Building Bazley's bound for ¹Σ⁺, ³Σ⁺ and ³Π in He₂H₂⁴⁺ (line with spacings R, 2R and R, R = 1.5 bohr)

Two electrons move in the continuum around fixed nuclei: He(1), H(1), He(2) and H(2) lie on a line in that order, with spacings R, 2R and R, where R = 1.5. In atomic units Ĥ = h₁ + h₂ + 1/r₁₂, with h = −∇²/2 − 2/r_He(1) − 1/r_H(1) − 2/r_He(2) − 1/r_H(2). Energies omit the nuclear repulsion, 2·2/1.5 + 2/3 + 1/4.5 + 4/4.5 + 2/6 ≈ 4.778. The point group is C∞v, of whose rotations about the z axis only multiples of 45° are used to sort the states. In each of the sectors ¹Σ⁺ (totally symmetric), ³Σ⁺ and ³Π (transforming like x), the levels are E₀ ≤ E₁ ≤ …, with each multiplet counted once. Which configurations carry the lower bound on E₀?

Bounds are rounded outwards (lower ones down, upper ones up), and M's diagonal is rounded up with a margin. Gaps and percentages come from the printed numbers.

The states of h below −0.78 are counted by the eigenvalues above 1 of its Birman–Schwinger kernel. Expanding that in 2024 Sturmians, with a bound on the rest, shows that eigenvalue number 30 is at most 0.978, so there are only 29: 11×σ + 6×π + 2×δ + φ. Gaussian orbitals |i⟩ approximate those, and 2×π + 2×σ more allow for correlation. Bounds on their residuals prove h ≥ Σ eᵢ|i⟩⟨i| − 0.78(1 − P), where P projects on all 35. These are the main ones used below, with their radius about the centre of charge, their mean inverse distance from each kind of centre (which shows where they sit) and their e:

orbital | √⟨r²⟩ | ⟨1/r_He(1)⟩ | ⟨1/r_H(1)⟩ | ⟨1/r_He(2)⟩ | ⟨1/r_H(2)⟩ | e
1σ | 2.01 | 0.22 | 0.33 | 1.98 | 0.71 | −3.457
2σ | 2.69 | 1.90 | 0.79 | 0.24 | 0.18 | −3.339
3σ | 1.93 | 0.71 | 1.07 | 0.39 | 0.29 | −2.283
4σ | 3.14 | 0.25 | 0.36 | 0.73 | 1.13 | −1.980
1π | 2.5 | 0.34 | 0.44 | 0.49 | 0.35 | −1.715
2π | 2.9 | 0.46 | 0.45 | 0.42 | 0.33 | −1.575
5σ | 2.7 | 0.38 | 0.53 | 0.60 | 0.35 | −1.564
7σ | 3.5 | 0.35 | 0.39 | 0.36 | 0.35 | −1.217
3π | 3.3 | 0.37 | 0.37 | 0.36 | 0.34 | −1.200
4π | 4.4 | 0.23 | 0.27 | 0.31 | 0.24 | −1.012

Without repulsion a configuration has its bare energy, the sum of its e. A state with an electron outside P is only known to lie above −3.457 − 0.78 = −4.237, a ceiling on every bound from these orbitals. Bazley's projection restores part of the repulsion: by Cauchy–Schwarz, 1/r₁₂ is at least the operator that is (Q r₁₂ Q)⁻¹ on a set Q of configurations and 0 elsewhere, so that replacement lowers every level. A bound is set either by an eigenvalue of the matrix inside Q or by something left outside. Q starts from the lowest configuration. Each later step adds the lowest one outside if that holds the bound down, and otherwise the one that gains most at that step. The first few give a certificate: with their bare energies D on a diagonal and a rounded matrix M ≥ Q r₁₂ Q, completing squares in D + M⁻¹ − x leaves as many negative ones as there are eigenvalues below x. That is done with the exact M⁻¹ and shown rounded, without terms under 0.0005, and rounding M and x can leave it a little below the table's row for the same configurations. The conclusions use each table's last row, and not these short certificates.

¹Σ⁺ has 13·14/2 (σ⊗σ) + 8·9/2 (π⊗π) + 2·3/2 (δ⊗δ) + 1·2/2 (φ⊗φ) = 131 configurations. From above, 256 correlated Gaussians give −6.5573, which leaves 0.3567 to recover from bare (1σ)².

added to Q | its bare energy | bound set by | E₀ ≥ | recovered
(1σ)² | −3.457 − 3.457 = −6.914 | 1σ 2σ | −6.796 | 33.1%
1σ 2σ | −3.457 − 3.339 = −6.796 | (2σ)² | −6.678 | 66.2%
(2σ)² | −3.339 − 3.339 = −6.678 | Q's matrix | −6.573 | 95.6%
1σ 3σ | −3.457 − 2.283 = −5.740 | Q's matrix | −6.570 | 96.4%
2σ 4σ | −3.339 − 1.980 = −5.319 | Q's matrix | −6.569 | 96.7%
2σ 3σ | −3.339 − 2.283 = −5.622 | Q's matrix | −6.568 | 97.0%
1σ 5σ | −3.457 − 1.564 = −5.021 | Q's matrix | −6.568 | 97.0%
all 131 |  | Q's matrix | −6.567 | 97.3%

For the first four, with x = −6.571:

rows of M | rows of M⁻¹, to four decimals | diagonal of D + M⁻¹ − x
1.113  −0.237  0.018  −0.084 | 0.9121  0.0521  −0.0043  0.0328 | 0.5691
−0.237  4.428  −0.247  −0.475 | 0.0521  0.2352  0.0477  0.0368 | 0.0102
0.018  −0.247  1.164  0.045 | −0.0043  0.0477  0.8695  −0.0054 | 0.7625
−0.084  −0.475  0.045  3.097 | 0.0328  0.0368  −0.0054  0.3295 | 1.1605

The quadratic form is about 1.161(v₄ + 0.028v₁ + 0.032v₂ − 0.005v₃)² + 0.762(v₃ − 0.005v₁ + 0.063v₂)² + 0.568(v₁ + 0.090v₂)² + 0.0014v₂². Outside Q nothing is below 2σ 3σ at −5.622, so E₀ ≥ −6.571, against the table's −6.570. Ignoring everything outside Q, (1σ)² alone, with its own ⟨r₁₂⟩, would give the false −6.914 + 1/1.112 ≈ −6.015.

³Σ⁺ has 13·12/2 (σ⊗σ) + 8·7/2 (π⊗π) + 2·1/2 (δ⊗δ) = 107 configurations. From above, 256 correlated Gaussians give −6.5571, which leaves 0.2389 to recover from bare 1σ 2σ.

added to Q | its bare energy | bound set by | E₀ ≥ | recovered
1σ 2σ | −3.457 − 3.339 = −6.796 | Q's matrix | −6.572 | 93.8%
1σ 3σ | −3.457 − 2.283 = −5.740 | Q's matrix | −6.570 | 94.6%
2σ 4σ | −3.339 − 1.980 = −5.319 | Q's matrix | −6.569 | 95.0%
2σ 3σ | −3.339 − 2.283 = −5.622 | Q's matrix | −6.568 | 95.4%
1σ 5σ | −3.457 − 1.564 = −5.021 | Q's matrix | −6.568 | 95.4%
1σ 4σ | −3.457 − 1.980 = −5.437 | Q's matrix | −6.568 | 95.4%
2σ 7σ | −3.339 − 1.217 = −4.556 | Q's matrix | −6.567 | 95.9%
all 107 |  | Q's matrix | −6.567 | 95.9%

For the first three, with x = −6.57:

rows of M | rows of M⁻¹, to four decimals | diagonal of D + M⁻¹ − x
4.47  −0.44  −0.41 | 0.2286  0.0321  0.0184 | 0.0026
−0.44  3.17  −0.06 | 0.0321  0.3200  0.0062 | 1.1500
−0.41  −0.06  5.21 | 0.0184  0.0062  0.1935 | 1.4445

The quadratic form is about 1.444(v₃ + 0.013v₁ + 0.004v₂)² + 1.150(v₂ + 0.028v₁)² + 0.0014v₁². Outside Q nothing is below 2σ 3σ at −5.622, so E₀ ≥ −6.57, against the table's −6.569.

³Π has 13·8 (σ⊗π) + 8·2 (π⊗δ) + 2·1 (δ⊗φ) = 122 configurations. From above, 256 correlated Gaussians give −4.8486, which leaves 0.3234 to recover from bare 1σ 1π.

added to Q | its bare energy | bound set by | E₀ ≥ | recovered
1σ 1π | −3.457 − 1.715 = −5.172 | 2σ 1π | −5.054 | 36.5%
2σ 1π | −3.339 − 1.715 = −5.054 | 1σ 2π | −5.032 | 43.3%
1σ 2π | −3.457 − 1.575 = −5.032 | 2σ 2π | −4.914 | 79.8%
2σ 2π | −3.339 − 1.575 = −4.914 | Q's matrix | −4.864 | 95.2%
1σ 3π | −3.457 − 1.200 = −4.657 | Q's matrix | −4.862 | 95.9%
1σ 4π | −3.457 − 1.012 = −4.469 | Q's matrix | −4.860 | 96.5%
4σ 1π | −1.980 − 1.715 = −3.695 | Q's matrix | −4.859 | 96.8%
all 122 |  | Q's matrix | −4.855 | 98.0%

For the first five, with x = −4.864:

rows of M | rows of M⁻¹, to four decimals | diagonal of D + M⁻¹ − x
2.88  −0.05  −0.97  0.13  0.21 | 0.3837  0.0038  0.1065  −0.0127  0.0007 | 0.0757
−0.05  3.65  −0.09  −1.17  −0.01 | 0.0038  0.3091  0.0099  0.1085  0.0000 | 0.1191
−0.97  −0.09  3.50  −0.03  −0.77 | 0.1065  0.0099  0.3296  0.0006  0.0641 | 0.1616
0.13  −1.17  −0.03  3.33  0.09 | −0.0127  0.1085  0.0006  0.3391  −0.0073 | 0.2891
0.21  −0.01  −0.77  0.09  3.61 | 0.0007  0.0000  0.0641  −0.0073  0.2908 | 0.4978

The quadratic form is about 0.498(v₅ + 0.001v₁ + 0.129v₃ − 0.015v₄)² + 0.289(v₄ − 0.044v₁ + 0.376v₂ + 0.005v₃)² + 0.153(v₃ + 0.694v₁ + 0.061v₂)² + 0.0777(v₂ + 0.027v₁)² + 0.0011v₁². Outside Q nothing is below 2σ 3π at −4.539, so E₀ ≥ −4.864, against the table's −4.862. Ignoring everything outside Q, 1σ 1π alone, with its own ⟨r₁₂⟩, would give the false −5.172 + 1/2.860 ≈ −4.822. Using only M's diagonal would give −4.825, which is 0.0236 above the upper bound.

Taking out of the full Q every configuration with an orbital of one symmetry lowers the bounds by:

orbitals | ¹Σ⁺ | ³Σ⁺ | ³Π
σ | 0.347 (to bare (1σ)²) | 0.229 (to bare 1σ 2σ) | 0.317 (to bare 1σ 1π)
π | under 0.001 | under 0.001 | 0.317 (to bare 1σ 1π)
δ | under 0.001 | under 0.001 | 0.001
φ | under 0.001 | unused | under 0.001

The full bounds took 18 s. In the vector that attains each (uncertified), the slack comes from the projected repulsion and from replacing h by e. Those two parts reach from the unrounded bound up to that vector's own true energy, and so need not add up to the gap to the Gaussians' upper bound. That gap is also given relative to the ionization energy (the ion's ground energy, from a separate trial function, less this level's upper bound: −3.455 + 6.557 = 3.102 for ¹Σ⁺, −3.455 + 6.557 = 3.102 for ³Σ⁺, −3.455 + 4.848 = 1.393 for ³Π).

sector | leading weights | true − projected repulsion | ⟨h₁ + h₂⟩ − bare | gap
¹Σ⁺ | 1σ 2σ 0.987, (1σ)² 0.0074, (2σ)² 0.0037 | 0.2293 − 0.2287 = 0.0006 | 0.0086 | 0.0097 (0.31%)
³Σ⁺ | 1σ 2σ 0.998, 1σ 3σ 0.00071, 2σ 3σ 0.00019 | 0.2290 − 0.2284 = 0.0006 | 0.0086 | 0.0099 (0.32%)
³Π | 1σ 1π 0.635, 1σ 2π 0.352, 1σ 3π 0.0057 | 0.2645 − 0.2615 = 0.0030 | 0.0042 | 0.0064 (0.46%)